Two-electron density-matrix bounds for cis-difluorodiazene (FNNF), (10e, 9o)

The model geometry is planar C2v, with these bond lengths in Å: N1–F1, N2–F2 1.36; N1–N2 1.21. Angle: F1–N1–N2 115°. Dihedral: F1–N1–N2–F2 0°. H is the Coulomb Hamiltonian of 10 electrons in the 9 natural orbitals of a ¹A₁ CASSCF/cc-pVDZ solution, with 11 inner orbitals (5 a₁, 1 a₂, 1 b₁, 4 b₂) kept full. This finite model is defined by its integrals in double precision, and its lower bounds say nothing about the continuum.

Orbitals (C2v labels; main atomic weights):
1 (b₂): mixed; N 2s 62%, N 2p 31%
2 (a₁): σ(N1–N2); N 2p 90%
3 (a₁): σ(N–F); F 2p 55%, N 2p 44%
4 (b₂): σ(N–F); F 2p 66%, N 2p 32%
5 (b₁): π(N1–N2); N 2p 98%
6 (a₂): π*(N1–N2); N 2p 95%
7 (a₁): σ*(N–F); N 2p 41%, F 2p 38%
8 (b₂): mixed; N 2p 55%, F 2p 24%
9 (b₂): σ*(N1–N2); N 2p 71%, N 2s 21%

The determinant Φ with occupations |222220000⟩ lies at −307.5953 hartree. E is H's lowest singlet eigenvalue, in millihartree (mEh) from there, and −E will be called the correlation energy. How closely does each positivity condition bound E, and what does it forbid?

Energy bounds are rounded outwards (lower ones down, upper ones up). The gaps and percentages that follow come from the printed numbers, and are rounded down where marked ≥.

⟨H⟩ is linear in the one- and two-electron density matrices (the moments), so its minimum under conditions that every state obeys is a lower bound, here certified in interval arithmetic. The minimizing moments are called the optimum. With annihilators a, occupations n = a†a and their total N, ⟨B†B⟩ ≥ 0 for any linear combination B of monomials aa (D), a†a† (Q) or a†a (G). For aaa (T1) or a†aa (T2), the three-electron terms cancel in ⟨B†B + BB†⟩ ≥ 0. The moments are spin-invariant, and obey the sum rules ⟨X(N − 10)⟩ = ⟨XS_z⟩ = 0 for X = 1 or a†a. So the 10 electrons form 15 singlet and 30 triplet pairs, and the 8 holes 10 and 18. The 528 distinct moments fill blocks of these sizes.
operators | A₁ | A₂ | B₁ | B₂
D, Q, spin 0 | 18 | 7 | 7 | 13
D, Q, spin 1 | 9 | 7 | 7 | 13
G, spin 0 | 27 | 14 | 14 | 26
G, spin 1 | 27 | 14 | 14 | 26
T1, spin 1/2 | 70 | 50 | 50 | 70
T1, spin 3/2 | 23 | 21 | 21 | 19
T2, spin 1/2 | 213 | 151 | 151 | 214
T2, spin 3/2 | 93 | 71 | 71 | 89

H couples Φ by V = 190 mEh to a function with occupations |222202000⟩ that lies Δ = 810 above it, so those two alone reach about Δ/2 − √(V² + Δ²/4) = −42. Full CI (1,402 ¹A₁ functions) gives a state Ψ with the leading weights |222220000⟩ 0.900, |222202000⟩ 0.028, |221120110⟩ 0.016, |222020200⟩ 0.0093, |212211001⟩ 0.0066, |220220200⟩ 0.0056 and occupations 1.987, 1.976, 1.958, 1.951, 1.921, 0.085, 0.058, 0.041, 0.022. Ψ proves E ≤ −176.369 and is numerically exact, so a lower bound's gap to that is its own slack. Among cheaper upper bounds, CISD (72 functions) gives −163.3, CISDT (286 functions) gives −164.8 and CISDTQ (734 functions) gives −175.96.

In the ladder, Pauli caps each spin orbital at one electron. An eigenvalue is the least value of a condition's mean square over B with coefficients of norm 1, and the last column has those below −10⁻⁵ of the next two conditions, at each optimum.
conditions | E ≥ | gap | gap over −E | seconds | eigenvalues
D | −6775 | 6598.631 | 3741% | 0.1 | Q −3.8, G −19
D+Pauli | −5245 | 5068.631 | 2874% | 0.09 | Q −1.0, G −5.9
DQ | −1423 | 1246.631 | 707% | 0.1 | G −2.5, T1 −0.46
DG | −216.4 | 40.031 | 23% | 0.2 | Q −0.069, T1 −0.062
DQG | −198.4 | 22.031 | 12% | 0.2 | T1 −0.0074, T2 −0.013
DQG+T1 | −186.38 | 10.011 | 5.7% | 0.5 | T2 −0.0053
DQG+T2 | −177.205 | 0.836 | 0.47% | 4.4 | T1 −0.00003
DQG+T1+T2 | −177.203 | 0.834 | 0.47% | 4.0 | –

D alone lets orbital 3 [σ(N–F)] hold 4.48 electrons, and Pauli closes 23% of the D gap.

The D+Pauli optimum violates Q, for example on orbital 2 [σ(N1–N2)]. For B = a†₂↑a†₂↓, B†B = (1−n₂↑)(1−n₂↓) = 1 − n₂↑ − n₂↓ + n₂↑n₂↓ has the mean 0.005 in Ψ, but −0.842 in that optimum. In all, Q closes 75% of the D+Pauli gap. Imposing this inequality alone gives E ≥ −5143, or 2.7% of the gain from Q.

The DQ optimum violates G, for example on orbitals 4 [σ(N–F)] and 9 [σ*(N1–N2)]. For B = a†₄↑a₉↓, B†B = (1−n₄↑)n₉↓ = n₉↓ − n₄↑n₉↓ has the mean 0.001 in Ψ, but −0.236 in that optimum. In all, G closes 98% of the DQ gap. Imposing this inequality alone gains next to nothing. All of G on these 2 orbitals gains next to nothing.

The DG optimum violates Q, for example on orbitals 1 [mixed], 5 [π(N1–N2)] and 6 [π*(N1–N2)]. Take B₁ = a†₆↑a†₆↓, B₂ = a†₅↑a†₅↓ and B₃ = a†₁↑a†₁↓.
rounded mean of | Ψ | DG
B₁†B₁ = (1−n₆↑)(1−n₆↓) = 1 − n₆↑ − n₆↓ + n₆↑n₆↓ | 0.948 | 0.941
B₂†B₂ = (1−n₅↑)(1−n₅↓) = 1 − n₅↑ − n₅↓ + n₅↑n₅↓ | 0.031 | 0.032
B₃†B₃ = (1−n₁↑)(1−n₁↓) = 1 − n₁↑ − n₁↓ + n₁↑n₁↓ | 0.004 | 0.011
B₁†B₂ = a₆↓a₆↑a†₅↑a†₅↓ = a†₅↑a†₅↓a₆↓a₆↑ | −0.169 | −0.175
B₁†B₃ = a₆↓a₆↑a†₁↑a†₁↓ = a†₁↑a†₁↓a₆↓a₆↑ | −0.053 | −0.117
B₂†B₃ = a₅↓a₅↑a†₁↑a†₁↓ = a†₁↑a†₁↓a₅↓a₅↑ | 0.010 | −0.001
For B = B₁ + 3B₂ + 3B₃, the last column gives ⟨B†B⟩ = 0.941 + 9×0.032 + 9×0.011 − 6×0.175 − 6×0.117 − 18×0.001 = −0.442, against 0.111 in Ψ. In all, Q closes 45% of the DG gap. Imposing this 3×3 block alone gives E ≥ −214.8, or 8.9% of the gain from Q. All of Q on these 3 orbitals gives E ≥ −214.8, or 8.9% of that gain.

The DQG optimum violates T1, for example on orbitals 1 [mixed], 5 [π(N1–N2)], 6 [π*(N1–N2)], 7 [σ*(N–F)] and 9 [σ*(N1–N2)]. Take B₁ = a₉↑a₇↑a₅↓ and B₂ = a₉↑a₆↑a₁↓ (braces are anticommutators).
rounded mean of | Ψ | DQG
{B₁†, B₁} = n₅↓n₇↑n₉↑ + (1−n₅↓)(1−n₇↑)(1−n₉↑) = 1 − n₅↓ − n₇↑ − n₉↑ + n₅↓n₇↑ + n₅↓n₉↑ + n₇↑n₉↑ | 0.0342 | 0.0404
{B₂†, B₂} = n₁↓n₆↑n₉↑ + (1−n₁↓)(1−n₆↑)(1−n₉↑) | 0.0034 | 0.0001
{B₁†, B₂} = [n₉↑ + (1−n₉↑)]a†₅↓a†₇↑a₆↑a₁↓ = a†₅↓a†₇↑a₆↑a₁↓ | 0.0043 | 0.0086
In the last column the cross term's size exceeds the Cauchy–Schwarz limit √(0.0404×0.0001) = 0.0020. For B = B₁ − 3B₂, ⟨B†B + BB†⟩ = 0.0404 + 9×0.0001 − 6×0.0086 = −0.0103, against 0.0390 in Ψ. In all, T1 closes 55% of the DQG gap. Imposing this 2×2 block alone gains next to nothing. All of T1 on these 5 orbitals gives E ≥ −198.1, or 2.5% of the gain from T1.

The DQG optimum violates T2, for example on orbitals 2 [σ(N1–N2)], 3, 4 [σ(N–F)] and 9 [σ*(N1–N2)]. Take B₁ = a†₃↓a₉↑a₄↑, B₂ = a†₄↓a₉↑a₃↑ and B₃ = a†₄↓a₉↑a₂↑.
rounded mean of | Ψ | DQG
{B₁†, B₁} = (1−n₃↓)n₄↑n₉↑ + n₃↓(1−n₄↑)(1−n₉↑) = n₃↓ − n₃↓n₄↑ − n₃↓n₉↑ + n₄↑n₉↑ | 0.0154 | 0.0156
{B₂†, B₂} = n₃↑(1−n₄↓)n₉↑ + (1−n₃↑)n₄↓(1−n₉↑) | 0.0096 | 0.0071
{B₃†, B₃} = n₂↑(1−n₄↓)n₉↑ + (1−n₂↑)n₄↓(1−n₉↑) | 0.0048 | 0.0040
{B₁†, B₂} = −[n₉↑ + (1−n₉↑)]a†₄↑a†₄↓a₃↓a₃↑ = −a†₄↑a†₄↓a₃↓a₃↑ | −0.0106 | −0.0109
{B₁†, B₃} = −[n₉↑ + (1−n₉↑)]a†₄↑a†₄↓a₃↓a₂↑ = −a†₄↑a†₄↓a₃↓a₂↑ | −0.0008 | 0.0002
{B₂†, B₃} = [(1−n₄↓)n₉↑ − n₄↓(1−n₉↑)]a†₃↑a₂↑ = −(n₄↓ − n₉↑)a†₃↑a₂↑ | 0.0025 | 0.0060
For B = B₁ + B₂ − B₃, the last column gives ⟨B†B + BB†⟩ = 0.0156 + 0.0071 + 0.0040 − 2×0.0109 − 2×0.0002 − 2×0.0060 = −0.0075, against 0.0052 in Ψ. In all, T2 closes 96% of the DQG gap. Imposing this 3×3 block alone gives E ≥ −198.2, or 0.9% of the gain from T2. All of T2 on these 4 orbitals gives E ≥ −198.0, or 1.9% of that gain.

The DQG+T1 optimum violates T2, for example on orbitals 1 [mixed], 5 [π(N1–N2)], 6 [π*(N1–N2)] and 7 [σ*(N–F)]. Take B₁ = a†₇↓a₅↑a₁↑, B₂ = a†₁↓a₇↑a₅↑ and B₃ = a†₁↓a₆↑a₁↑.
rounded mean of | Ψ | DQG+T1
{B₁†, B₁} = n₁↑n₅↑(1−n₇↓) + (1−n₁↑)(1−n₅↑)n₇↓ = n₇↓ + n₁↑n₅↑ − n₁↑n₇↓ − n₅↑n₇↓ | 0.9284 | 0.9282
{B₂†, B₂} = (1−n₁↓)n₅↑n₇↑ + n₁↓(1−n₅↑)(1−n₇↑) | 0.0368 | 0.0365
{B₃†, B₃} = n₁↑(1−n₁↓)n₆↑ + (1−n₁↑)n₁↓(1−n₆↑) | 0.0036 | 0.0029
{B₁†, B₂} = [n₅↑ + (1−n₅↑)]a†₁↑a†₁↓a₇↓a₇↑ = a†₁↑a†₁↓a₇↓a₇↑ | −0.0165 | −0.0224
{B₁†, B₃} = [n₁↑ + (1−n₁↑)]a†₁↓a†₅↑a₇↓a₆↑ = a†₁↓a†₅↑a₇↓a₆↑ | −0.0342 | −0.0375
{B₂†, B₃} = [(1−n₁↓) + n₁↓]a†₅↑a†₇↑a₆↑a₁↑ = a†₅↑a†₇↑a₆↑a₁↑ | 0.0084 | 0.0093
For B = B₁ − 5B₂ + 20B₃, the last column gives ⟨B†B + BB†⟩ = 0.9282 + 25×0.0365 + 400×0.0029 + 10×0.0224 − 40×0.0375 − 200×0.0093 = −0.1353, against 0.4054 in Ψ. In all, T2 closes 92% of the DQG+T1 gap. Imposing this 3×3 block alone gives E ≥ −186.33, or 0.5% of the gain from T2. All of T2 on these 4 orbitals gives E ≥ −186.25, or 1.4% of that gain.

The optima's moments, here and above, are uncertified. In this selection, n with no arrow counts both spins, and S is an orbital's spin.
rounded mean of | Ψ | DQG+T1+T2 | DQG+T1 | DQG | DQ
n₁ | 1.987 | 1.986 | 1.982 | 1.975 | 1.872
n₂ | 1.976 | 1.975 | 1.972 | 1.972 | 1.406
n₃ | 1.958 | 1.958 | 1.958 | 1.955 | 1.289
n₄ | 1.951 | 1.951 | 1.945 | 1.943 | 1.004
n₅ | 1.921 | 1.920 | 1.914 | 1.910 | 1.398
n₆ | 0.085 | 0.086 | 0.097 | 0.107 | 0.623
n₇ | 0.058 | 0.059 | 0.066 | 0.063 | 1.098
n₈ | 0.041 | 0.042 | 0.043 | 0.046 | 0.698
n₉ | 0.022 | 0.023 | 0.024 | 0.028 | 0.614
a†₆↑a†₆↓a₅↓a₅↑ | −0.169 | −0.169 | −0.175 | −0.175 | −0.353
a†₇↑a†₇↓a₄↓a₄↑ | −0.097 | −0.098 | −0.105 | −0.113 | −0.014
a†₇↑a†₇↓a₃↓a₃↑ | −0.076 | −0.076 | −0.079 | −0.075 | −0.001
S₃·S₄ | −0.013 | −0.013 | −0.012 | −0.012 | 0.096
S₇·S₈ | −0.013 | −0.013 | −0.011 | −0.010 | 0.053

So −177.203 ≤ E ≤ −176.369. CISD provably holds at least 163.3/198.4 ≥ 82.3% of the correlation energy by DQG, and 163.3/177.203 ≥ 92.1% by DQG+T1+T2.